Sums of squares for the chain of Heisenberg dimers with Ising links in a field

Each cell n ∈ ℤ has two spins ½, with Pauli matrices (Xₙ, Yₙ, Zₙ) and (X′ₙ, Y′ₙ, Z′ₙ), and

H = Σₙ [XₙX′ₙ + YₙY′ₙ + ZₙZ′ₙ + 0.25 X′ₙXₙ₊₁ − Zₙ − Z′ₙ].

Bound the ground-state energy per cell, e, by writing H as a constant plus squares.

Bounds are rounded outwards (lower ones down, upper ones up), but values after ≈ are rounded to the nearest. Gaps come from the printed numbers, unless stated otherwise.

Term by term, e ≥ −5.25. Anticommuting terms do better: (X₁X′₁ − Z₁)² = 2 and (Y₁Y′₁ + 0.25X′₁X₂ − Z′₁)² = 2.0625, which leaves Z₁Z′₁, so e ≥ −√2 − √2.0625 − 1 ≥ −3.851.

A square A†A has a nonnegative mean, and a Pauli string's lies in [−1, 1]. Write ≃ for equality once summed over translates.
A = 4 − 4Z₂ + X′₁X₂ + 4iX₂Y′₂ + 4Z₂Z′₂ has A†A = 65 − 32Z₂ − 32Z′₂ + 8X′₁X₂ + 32Y₂Y′₂ + 32Z₂Z′₂ ≃ 65 − 32Z₁ − 32Z′₁ + 32Y₁Y′₁ + 32Z₁Z′₁ + 8X′₁X₂.
The summand of H is then ≃ 0.03125 A†A − 2.03125 + X₁X′₁, so e ≥ −2.03125 − 1 = −3.03125.

A better choice:
B = 6 + 6Y₁Y′₁ + X′₁X₂ has B†B = 73 + 72Y₁Y′₁ + 12X′₁X₂.
C = 3 + 4X₁X′₁ + 2iX₁Y′₁ + 2iY₁X′₁ − Y₁Y′₁ has C†C = 34 − 20Z₁ − 20Z′₁ + 24X₁X′₁ − 6Y₁Y′₁ + 16Z₁Z′₁.
D = 3 − 6iX₁Y′₁ − 6iY₁X′₁ + 3Y₁Y′₁ − iY₁X₂ has D†D = 91 − 36Z₁ − 36Z′₁ + 18Y₁Y′₁ + 72Z₁Z′₁ + 12X′₁X₂.
The summand of H is then ≃ (7/432) B†B + (1/24) C†C + (1/216) D†D − 145/48, so e ≥ −145/48 ≈ −3.0208.

Matrix-product states of bond dimension χ give e ≤ −3.009070 (χ = 2) and −3.009130 (χ = 4 to 32). From its unrounded means, the best has ⟨B†B⟩ = 0.538, ⟨C†C⟩ = 0.0098 and ⟨D†D⟩ = 0.56. With their weights these contribute 0.0087 + 0.0004 + 0.0026 = 0.0117, which up to rounding is its excess over −145/48. The best product state found has −1.694444, which puts the correlation energy at about 1.314686. Gaps to −3.009130 below are fractions of that.

A semidefinite program finds the best squares built from all strings, of limited length, in a window of sites (ordered 1, 1′, 2, …), with leftover terms of H bounded by their size:

most factors | most sites spanned | window | strings | e ≥ | gap | time
1 | 1 | 4 | 13 | −3.25001 | 18% | 0.02 s
1 | 1 | 12 | 37 | −3.25001 | 18% | 0.03 s
2 | 2 | 4 | 40 | −3.0182 | 0.69% | 0.02 s
2 | 2 | 10 | 112 | −3.009179 | 0.0037% | 0.1 s
2 | 3 | 6 | 100 | −3.00985 | 0.055% | 0.1 s
3 | 3 | 4 | 112 | −3.0182 | 0.69% | 0.06 s
3 | 3 | 6 | 208 | −3.00985 | 0.055% | 0.7 s
2 | 3 | 10 | 184 | −3.009158 | 0.0021% | 1 s
3 | 4 | 6 | 397 | −3.00985 | 0.055% | 3 s

So −3.009158 ≤ e ≤ −3.009130. The lower bound comes from the row (2, 3, 10), by a separate certificate that is not printed. The row (2, 2, 10) falls from −3.009179 to −3.0136 when the squares may not use Xₙ anywhere and −3.0136 without X′ₙ. Dropping YₙZ′ₙ, ZₙY′ₙ, Y′ₙ, Yₙ, XₙZ′ₙ or ZₙX′ₙ alone widens its unrounded gap by under 9%. Other strings, which it uses no more than these, were not tested.

uncertified mean | best row's optimum | trial state
XₙX′ₙ | −0.999 | −0.999
YₙY′ₙ | −0.994 | −0.994
ZₙZ′ₙ | −0.994 | −0.994
X′ₙXₙ₊₁ | −0.074 | −0.073
Zₙ | 0.002 | 0.002
Z′ₙ | 0.002 | 0.002